Sharing out the kinetic energy in H₈⁷⁺ as a piece of the face-centred cubic lattice

Nuclei 1–8, each of charge 1, are fixed at (0,0,1), (0,1,0), (0,2,1), (1,0,0), (1,2,0), (2,0,1), (2,2,1) and (3,1,1), in units of 0.5/√2. An electron in ℝ³, at distances r₁, …, r₈ from them, has H = −½Δ − 1/r₁ − … − 1/r₈ in atomic units. How well do fragments of fewer than 8 nuclei bound its ground energy E from below?

Bounds are rounded outwards (lower ones down, upper ones up). Gaps, and the percentages of them closed, come from the printed bounds.

The point group Cs makes the sites within {1,3}, {4,5} and {6,7} equivalent. The distances are
site | to 1 | to 2 | to 3 | to 4 | to 5 | to 6 | to 7 | to 8
1 | 0 | 0.5 | 0.707 | 0.5 | 0.866 | 0.707 | 1 | 1.12
2 | 0.5 | 0 | 0.5 | 0.5 | 0.5 | 0.866 | 0.866 | 1.12
4 | 0.5 | 0.5 | 0.866 | 0 | 0.707 | 0.5 | 0.866 | 0.866
6 | 0.707 | 0.866 | 1 | 0.5 | 0.866 | 0 | 0.707 | 0.5
8 | 1.12 | 1.12 | 1.12 | 0.866 | 0.866 | 0.5 | 0.5 | 0

If H is an average of Hamiltonians with charges on fewer sites, E is at least the average of their ground energies, since H's ground state is a trial state for each of these fragments. If each fragment's weight is shared among its images under Cs, it's enough to match the total charges 2 on {1,3}, 1 on {2}, 2 on {4,5}, 2 on {6,7} and 1 on {8}. Single atoms do best with charge 8 each and the weights 1/4, 1/8, 1/4, 1/4 and 1/8, which gives E ≥ −32. For more sites, a search with linear programs picks weights, and charges in steps of 0.5. Beyond pairs it skips some sets of sites, favouring the most spread out. Pairs are certified in spheroidal coordinates, larger fragments by Birman–Schwinger.

With nearest-neighbour pairs:
−½Δ − 4/r₁ − 4/r₂ (sites 0.5 apart) ≥ −17.65, weight 1/4
−½Δ − 4/r₁ − 4/r₄ (sites 0.5 apart) ≥ −17.65, weight 1/4
−½Δ − 4/r₄ − 4/r₆ (sites 0.5 apart) ≥ −17.65, weight 1/4
−½Δ − 4/r₆ − 4/r₈ (sites 0.5 apart) ≥ −17.65, weight 1/4
The charges add up: (1/4)(4) + (1/4)(4) = 2 on {1,3}; (1/4)(4) = 1 on {2}; (1/4)(4) + (1/4)(4) = 2 on {4,5}; (1/4)(4) + (1/4)(4) = 2 on {6,7}; (1/4)(4) = 1 on {8}. So E ≥ −(1/4)(17.65) − (1/4)(17.65) − (1/4)(17.65) − (1/4)(17.65) ≥ −17.65.

With all pairs:
−½Δ − 4/r₁ − 4/r₅ (sites 0.866 apart) ≥ −13.62, weight 1/4
−½Δ − 4/r₁ − 4/r₇ (sites 1 apart) ≥ −12.74, weight 1/4
−½Δ − 4/r₂ − 4/r₈ (sites 1.12 apart) ≥ −12.14, weight 1/4
−½Δ − 4/r₄ − 4/r₇ (sites 0.866 apart) ≥ −13.62, weight 1/4
The charges add up: (1/4)(4) + (1/4)(4) = 2 on {1,3}; (1/4)(4) = 1 on {2}; (1/4)(4) + (1/4)(4) = 2 on {4,5}; (1/4)(4) + (1/4)(4) = 2 on {6,7}; (1/4)(4) = 1 on {8}. So E ≥ −(1/4)(13.62) − (1/4)(12.74) − (1/4)(12.14) − (1/4)(13.62) ≥ −13.03.

With triples:
−½Δ − 2.5/r₁ − 3/r₅ − 2/r₆ (sites 0.866, 0.707, 0.866 apart) ≥ −10.71, weight 1/3
−½Δ − 3.5/r₁ − 3/r₅ − 3/r₈ (sites 0.866, 1.12, 0.866 apart) ≥ −13.45, weight 1/3
−½Δ − 3/r₂ − 2/r₆ − 2/r₇ (sites 0.866, 0.866, 0.707 apart) ≥ −9.82, weight 1/3
The charges add up: (1/3)(2.5) + (1/3)(3.5) = 2 on {1,3}; (1/3)(3) = 1 on {2}; (1/3)(3) + (1/3)(3) = 2 on {4,5}; (1/3)(2) + (1/3)(4) = 2 on {6,7}; (1/3)(3) = 1 on {8}. So E ≥ −(1/3)(10.71) − (1/3)(13.45) − (1/3)(9.82) ≥ −11.33.

With quadruples:
−½Δ − 1.5/r₁ − 2/r₂ − 1.5/r₆ − 2.5/r₇ (sites 0.5, 0.707, 1, 0.866, 0.866, 0.707 apart) ≥ −10.27, weight 1/7
−½Δ − 1.5/r₁ − 2.5/r₂ − 2/r₆ − 2.5/r₇ ≥ −12.19, weight 2/7
−½Δ − 2/r₁ − 1.5/r₄ − 1.5/r₅ − 2/r₇ (sites 0.5, 0.866, 1, 0.707, 0.866, 0.5 apart) ≥ −9.60, weight 1/14
−½Δ − 2/r₁ − 1.5/r₄ − 2.5/r₅ − 2/r₈ (sites 0.5, 0.866, 1.12, 0.707, 0.866, 0.866 apart) ≥ −10.90, weight 1/14
−½Δ − 2.5/r₁ − 1/r₄ − 2.5/r₅ − 2/r₈ ≥ −10.82, weight 3/7
The charges add up: (1/7)(1.5) + (2/7)(1.5) + (1/14)(2) + (1/14)(2) + (3/7)(2.5) = 2 on {1,3}; (1/7)(2) + (2/7)(2.5) = 1 on {2}; (1/14)(3) + (1/14)(4) + (3/7)(3.5) = 2 on {4,5}; (1/7)(4) + (2/7)(4.5) + (1/14)(2) = 2 on {6,7}; (1/14)(2) + (3/7)(2) = 1 on {8}. So E ≥ −(1/7)(10.27) − (2/7)(12.19) − (1/14)(9.60) − (1/14)(10.90) − (3/7)(10.82) ≥ −11.06.

All 8 nuclei together, with 9 Sturmian shells each, give −10.6443 ≤ E ≤ −10.6382 in 1.7 s. Gaps are measured from −10.6382.
fragments | site sets tried | lower | gap/(−E) | previous gap closed | added time
atoms | 5 | −32 | 201% | – | –
nearest-neighbour pairs | 5 | −17.65 | 66% | 67% | 0.1 s
all pairs | 16 | −13.03 | 22% | 66% | 0.5 s
triples | 13 | −11.33 | 6.5% | 71% | 19 s
quadruples | 12 | −11.06 | 4.0% | 39% | 40 s

By weight, the chosen pairs are 0.963 apart, against 0.744 over all 28 pairs. Searching again without one pair and its equivalents takes −13.03 to −13.25 for {1,7}, −13.25 for {2,8}, −13.16 for {1,5} and −13.16 for {4,7}. The pair bound lets each fragment choose its own state, with these uncertified moments:
state | ⟨−½Δ⟩ | ⟨1/r⟩ at 1,3 | ⟨1/r⟩ at 2 | ⟨1/r⟩ at 4,5 | ⟨1/r⟩ at 6,7 | ⟨1/r⟩ at 8
{1,5}, charges 4, 4 | 7.21 | 2.60 | – | 2.60 | – | –
{1,7}, charges 4, 4 | 7.01 | 2.47 | – | – | 2.47 | –
{2,8}, charges 4, 4 | 6.99 | – | 2.39 | – | – | 2.39
{4,7}, charges 4, 4 | 7.21 | – | – | 2.60 | 2.60 | –
all 8 | 3.3 | 1.70 | 1.97 | 1.93 | 1.69 | 1.37
On average they pay 7.11 of kinetic energy for 20.1 of attraction, where the real state pays 3.3 for 13.9.